Is Seidl's plan optimal for three electrons with a softened Coulomb repulsion?

On a continuous line, the unit cells from x = 0 to 12 have constant densities ρ = A 0.25, B 0.15, C 0.1, D 0.2, E 0.35, F 0.45, G 0.45, H 0.3, J 0.15, K 0.1, L 0.2, M 0.3. Pairs at distance d repel with w = 1/√(d² + 6.25). V is the least mean repulsion of any plan, a joint distribution of the 3 positions with density ρ.

Bounds on V are rounded outwards (lower ones down, upper ones up), and percentages come from the printed numbers. Numbers after “at least” are rounded down, and those after “within” up, as is the constant κ.

With ∫xρ = 18.3 and ∫x²ρ = 141.90, the mean d² of a pair is at most (141.90 − 334.89/3) ≈ 30.3, which would need a fixed centre of mass. As w is falling and convex in d², V ≥ 0.496.

The running totals of ρ are 0.25, 0.4, 0.5, 0.7, 1.05, 1.5, 1.95, 2.25, 2.4, 2.5, 2.7, 3. Seidl's plan puts particles where they reach t, t + 1 and t + 2, for t uniform in (0, 1), moving linearly through
t | positions | repulsion, at the unrounded positions
0 | 0, 4.86, 7.17 | 0.609
0.05 | 0.2, 5, 7.33 | 0.609
0.25 | 1, 5.44, 8 | 0.610
0.4 | 2, 5.78, 9 | 0.600
0.5 | 3, 6, 10 | 0.603
0.7 | 4, 6.44, 11 | 0.613
0.95 | 4.71, 7, 11.83 | 0.612
1 | 4.86, 7.17, 12 | 0.610
Integrating over t gives V ≤ 0.6081354. The plan would be optimal if w were convex in d, but w is concave below d ≈ 1.77. The tangent at d = 3.19 stays under w down to 0, and using it on that stretch makes w convex and gives V ≥ 0.6054137. The two differ because neighbours come within 2.29.

A plan on cell centres becomes a continuous one, with the same distances, when all particles slide together across their cells. This one gives V ≤ 0.6131:
probability | cells | d | repulsion, rounded
0.05 | AEH | 4, 7, 3 | 0.21200 + 0.13453 + 0.25607 = 0.60260
0.2 | AFH | 5, 7, 2 | 0.17889 + 0.13453 + 0.31235 = 0.62577
0.15 | BFJ | 4, 7, 3 | 0.21200 + 0.13453 + 0.25607 = 0.60260
0.1 | CFK | 3, 7, 4 | 0.25607 + 0.13453 + 0.21200 = 0.60260
0.2 | DGL | 3, 7, 4 | 0.25607 + 0.13453 + 0.21200 = 0.60260
0.25 | EGM | 2, 7, 5 | 0.31235 + 0.13453 + 0.17889 = 0.62577
0.05 | EHM | 3, 7, 4 | 0.25607 + 0.13453 + 0.21200 = 0.60260

For a lower bound, take any plan and round each coordinate up or down at random, independently and without bias, to a mesh of spacing h. That adds a variance of h²/6 on average, so if w″ ≤ κ the repulsion rises by at most κh²/6 for each pair, or κh²/2 in all. Here w″ peaks at d² = 9.375, and κ = 0.013 suffices. Whatever the plan, each cell's weight goes equally to its ends, giving node occupations m. So for any potential u on the nodes, the rounded plan costs at least the mesh bound, Σmu + min(repulsion − Σu), minimized over all their configurations. For h = 1, with an optimal u rounded:
x = 0, 1, 2, 3, 4, 5, 6, 7, 8, 9, 10, 11, 12: m = 0.125, 0.2, 0.125, 0.15, 0.275, 0.4, 0.45, 0.375, 0.225, 0.125, 0.15, 0.25, 0.15; u = 0, 0.0483, 0.0967, 0.156, 0.2275, 0.299, 0.3221, 0.299, 0.2275, 0.156, 0.0967, 0.0483, 0
Rounded down, Σmu is 0.58164 and the minimum is 0.02776, with particles at 0, 5 and 7.

Finer meshes, with upper bounds from sliding plans across cells of side h (the best of which stands for V in gap/V), give
h | nodes | mesh bound | κh²/2, rounded up | V ≥ | V ≤ | gap/V | time
1 | 13 | 0.6094 | 0.0065 | 0.6029 | 0.6131 | 1.7% | 0.02 s
1/2 | 25 | 0.6081 | 0.0017 | 0.6064 | 0.6098 | 0.56% | 0.01 s
1/4 | 49 | 0.60807 | 0.00041 | 0.60766 | 0.60857 | 0.15% | 0.03 s
1/8 | 97 | 0.608141 | 0.000102 | 0.608039 | 0.608229 | 0.031% | 0.1 s
1/16 | 193 | 0.608134 | 0.000026 | 0.608108 | 0.608161 | 0.0087% | 0.6 s
1/32 | 385 | 0.6081344 | 0.0000064 | 0.6081280 | 0.6081422 | 0.0023% | 4 s

The best of these bounds are 0.6081280 ≤ V ≤ 0.6081354, so Seidl's plan is within 0.0013%, but not proved optimal. Changing the range in w = 1/√(d² + s), and taking the better of the mesh h = 1/16 and the bounds from Seidl's plan:
s | V ≥ | V ≤ | Seidl's plan | which is
1 | 0.7228 | 0.7229 | 0.7229 | optimal, as the tangent at d = 1.28 leaves w unchanged at all its distances
2.25 | 0.6877 | 0.6878 | 0.6878 | optimal, as the tangent at d = 1.91 leaves w unchanged at all its distances
16 | 0.49960 | 0.49963 | 0.50049 | too high by at least 0.17%
56.25 | 0.3343 | 0.3344 | 0.3379 | too high by at least 1.0%